Quantum bond vibrations in tetramethyleneethane, C₆H₈

In a Su–Schrieffer–Heeger model without Coulomb terms, 6 π electrons in all, each of spin ½, move on 6 carbon atoms, bonded along 1–2–3, 2–4–5, 4–6. The one-electron matrix h has −t on each of the 5 bonds, and each t is the coordinate of its own untruncated oscillator, with the potential (t − 1)²/κ and the quantum ω. In units of an unstrained bond's hopping, κ = 0.8 and ω = 0.1. Enclose the ground energy E, counted from the free oscillators' zero-point energy.

Bounds are rounded outwards (lower ones down, upper ones up), and both terms of a bond's energy are rounded so as to lower it. The tables' gaps come from the printed numbers.

At t = 1, det(x + h) = x²(x − 1)(x + 1)(x − 2)(x + 2). The occupied Hückel levels are −2.000, −1.000, 0, which give −6.000. A Lewis structure that doubles 2–3, 4–6, at t = 1.8, gives E ≤ −2·2.8 = −5.6.

At any geometry the electrons' energy is at least −tr|X|, with X = h − μ, and tr|X| ≤ tr(A + XA⁻¹X)/2 for every matrix A > 0. That is quadratic in the t's, so H lies above a set of softened harmonic oscillators. For μ = 0 and a diagonal A, each atom adds −A/2. A bond gains −ct², with c the mean of 1/A on its two atoms, and its ground energy is −c/(1 − κc) + (ω/2)(√(1 − κc) − 1).
A = 2.1, as in McClelland's bound, gives E ≥ −6·1.05 − 5(0.7693 + 0.0107) = −10.2. Better, take A = 1.7 on the four atoms with one bond and 2.7 on the two atoms with three bonds:
four bonds of type 1–3: c = 220/459, 1 − κc = 283/459, energy −0.7774 − 0.0108
one bond of type 3–3: c = 10/27, 1 − κc = 19/27, energy −0.5264 − 0.0081
So E ≥ −(4·1.7 + 2·2.7)/2 − 4·0.7882 − 1·0.5345 = −9.7873.

From above, relaxing the bonds to t = 1 + κp, with p the bond order, moves the levels to −2.87, −1.66, 0, at an elastic cost of 1.543. From the unrounded levels, that determinant gives E ≤ −7.528, and mixing in states with one phonon and one electron–hole pair gives E ≤ −7.549 (20 ms). The unrounded levels' HOMO–LUMO gap stays at 0. The tables give upper minus lower bound relative to the upper bound's gain over Hückel, here 1.549. The choice A = |X|, with μ at the Fermi level, makes the inequality exact at one geometry. The first two rows are worked above, and the last bound is a separate certificate with a full matrix A.
A | E ≥ | gap
a number | −10.2 | 171%
by number of bonds | −9.7873 | 144%
|X| with every t ≈ 1.48 | no bound: A is singular | undefined
|X| at the relaxed geometry | no bound: A is singular | undefined
optimized (40 ms) | −8.140 | 38%

The optimized A leaves frequencies of 0.08, 0.08, 0.76, 0.79, 0.84 times ω. Against the determinant it loses 0.612, 80% of that in the potential's minimum and 20% in zero-point energy, while the phonon admixture gains 0.021. Uncertified:
bonds | relaxed t | mean t in the lower bound
1–2, 2–3, 4–5, 4–6 | 1.55 | 1.54
2–4 | 1.21 | 1.21

one change | range of relaxed t | E ≥, relaxed A | E ≥, optimized A | E ≤ | gap
ω = 0.03 | as above | singular | −8.052 | −7.535 | 34%
ω = 0.3 | as above | singular | −8.369 | −7.586 | 49%
ω = 0.5 | as above | singular | −8.573 | −7.618 | 59%
ω = 1 | as above | singular | −9.017 | −7.681 | 79%
κ = 0.1 | 1.03 to 1.07 | singular | −6.314 | −6.192 | 64%
κ = 0.2 | 1.06 to 1.13 | singular | −6.577 | −6.386 | 49%
κ = 0.3 | 1.09 to 1.20 | singular | −6.835 | −6.579 | 44%
κ = 1.2 | 1.29 to 1.82 | singular | −9.212 | −8.329 | 38%
κ = 1.5 | 1.34 to 2.03 | singular | −10.028 | −8.916 | 38%